Exactly solvable pieces for the spin-3/2 Heisenberg model on a bond-depleted square lattice, J = (1, 1/2, 1/4)

Spins 3/2 sit on an infinite square lattice with 1/8 of its bonds removed. Its 2D cell has four sites (A1, A2, B1, B2), and A2(1,0) is A2 shifted by (1,0) cells. Each cell's seven bonds form three symmetry classes:
class 1, J₁ = 1: A1–A2, A1–A2(1,0) (making chains)
class 2, J₂ = 1/2: B1–B2 (making dimers)
class 3, J₃ = 1/4: A1–B1(1,1), A1–B2, A2–B1, A2–B2(0,1) (making chains)
H = Σ J Sᵢ·Sⱼ counts each bond once, with ħ = 1. Bound the ground-state energy per site, e.

Decimal bounds are rounded outwards (lower ones down, upper ones up). Gaps and percentages come from the printed numbers.

Let cₖ be the mean of ⟨S·S⟩ over class k. The classes have 1/2, 1/4 and 1 bonds per site, so e = (1/2)c₁ + (1/8)c₂ + (1/4)c₃. An operator inequality on a small piece, averaged over its symmetry copies, constrains c₁, c₂ and c₃ in any state. Minimizing e under such constraints gives a lower bound. A piece's sites are numbered as listed, and a sum of spins shares its letter with its quantum number.

Single bonds allow −15/4 ≤ c₁, c₂, c₃ ≤ 9/4, so e ≥ −105/32, with the optimum c = (−15/4, −15/4, −15/4).

Stars.
(a) On the two-arm star {A1, A2, A2(1,0)}, K = S₂+S₃ and T = S₁+K give S₁·K = (1/2)T(T+1) − (1/2)K(K+1) − 15/8, with minimum −6 at (K, T) = (3, 3/2) (next −9/2 at (2, 1/2), then −7/2 at (3, 5/2)). Its two bonds of class 1 give 2c₁ ≥ −6, which the last optimum's −15/2 violates.
(b) The two-arm star {B1, A2, B2} has the levels of (a). Its bonds 1–3 (class 2) and 1–2 (class 3) give c₂ + c₃ ≥ −6, which the last optimum's −15/2 violates.
(c) On the three-arm star {A1, A2, B2, A2(1,0)}, K = S₂+S₃+S₄ and T = S₁+K give S₁·K = (1/2)T(T+1) − (1/2)K(K+1) − 15/8, with minimum −33/4 at (K, T) = (9/2, 3) (next −27/4 at (7/2, 2), then −21/4 at (5/2, 1)). Its bonds 1–2, 1–4 (class 1) and 1–3 (class 3) give 2c₁ + c₃ ≥ −33/4, which the last optimum's −45/4 violates.
By (a), (b) and (c), e = (1/8)(2c₁) + (1/8)(c₂ + c₃) + (1/8)(2c₁ + c₃) ≥ −3/4 − 3/4 − 33/32 = −81/32, now at c = (−3, −15/4, −9/4).

Complete multipartite pieces.
(d) On the square {A1, B1, A2, B2} (opposite corners first), K = S₁+S₂, L = S₃+S₄ and T = K+L give K·L = (1/2)T(T+1) − (1/2)L(L+1) − (1/2)K(K+1), with minimum −12 at (K, L, T) = (3, 3, 0) (next −11 at (3, 3, 1)). Its bonds 1–3 (class 1), 2–4 (class 2) and 1–4, 2–3 (class 3) give c₁ + c₂ + 2c₃ ≥ −12, which the last optimum's −45/4 satisfies.
They gain nothing, as c = (−3, −15/4, −9/4) still satisfies the one inequality kept for these pieces.

Trial states give upper bounds.
Put A2 and B2 down and A1 and B1 up, reversing with each step along the second axis. Then 2 of 2, 1 of 1 and 4 of 4 bonds are antiparallel, so c = (−9/4, −9/4, −9/4) and e ≤ −63/32 = −1.96875.
On each antiparallel bond of class 1 or 2, with i up and j down, now apply exp(−2iθ SˣᵢSʸⱼ), and write s = sin θ, u = cos θ. These gates commute, and a partner of spin S shortens a site's mean spin by u^(2S). Summing 2S over a site's partners gives m = 6 (A1, A2) and 3 (B1, B2). With g = uᵐ⁻¹, a gated bond's ⟨S·S⟩ is multiplied by gᵢgⱼ + s(gᵢ + gⱼ), and any other's by u^(2S) for each partner that its ends don't share:
  c₁ = −(9/4)u¹⁰ − (9/2)su⁵
  c₂ = −(9/4)u⁴ − (9/2)su²
  c₃ = −(9/4)u⁹
At s = 0.15, c ≈ (−2.6457, −2.8097, −2.0310) and e ≤ −2.1818.

Each row keeps the pieces above it, except in the last column. Gaps run from the exact fractions above to the −2.1818 of the gated state, relative to its magnitude.
pieces added | inequalities kept for these pieces (the strongest for each left side) | e ≥ | gap | e ≥ from these and single bonds
single bonds | 6 | −3.2813 | 50% | −3.2813
stars | 7 | −2.5313 | 16% | −2.5313
complete multipartite pieces | 1 | −2.5313 | 16% | −2.9063
The last column also rests on:
  for complete multipartite pieces, e = (3/8)c₁ + (1/8)(c₁ + c₂ + 2c₃) ≥ −45/32 − 3/2 = −93/32
Of the inequalities kept in all rows together, four aren't printed above, as no bound in the table needs them.

So −2.5313 ≤ e ≤ −2.1818. The gated state leaves slack 0.7086 in (a), 1.1593 in (b) and 0.9276 in (c). Multiplied by 1/8, 1/8 and 1/8, that is 25.3%, 41.5% and 33.2% of the gap of 0.3495. With e ≤ −2.1818, the inequalities above force −3.000 ≤ c₁ ≤ −1.926; c₂ ≤ −0.954; c₃ ≤ −0.852.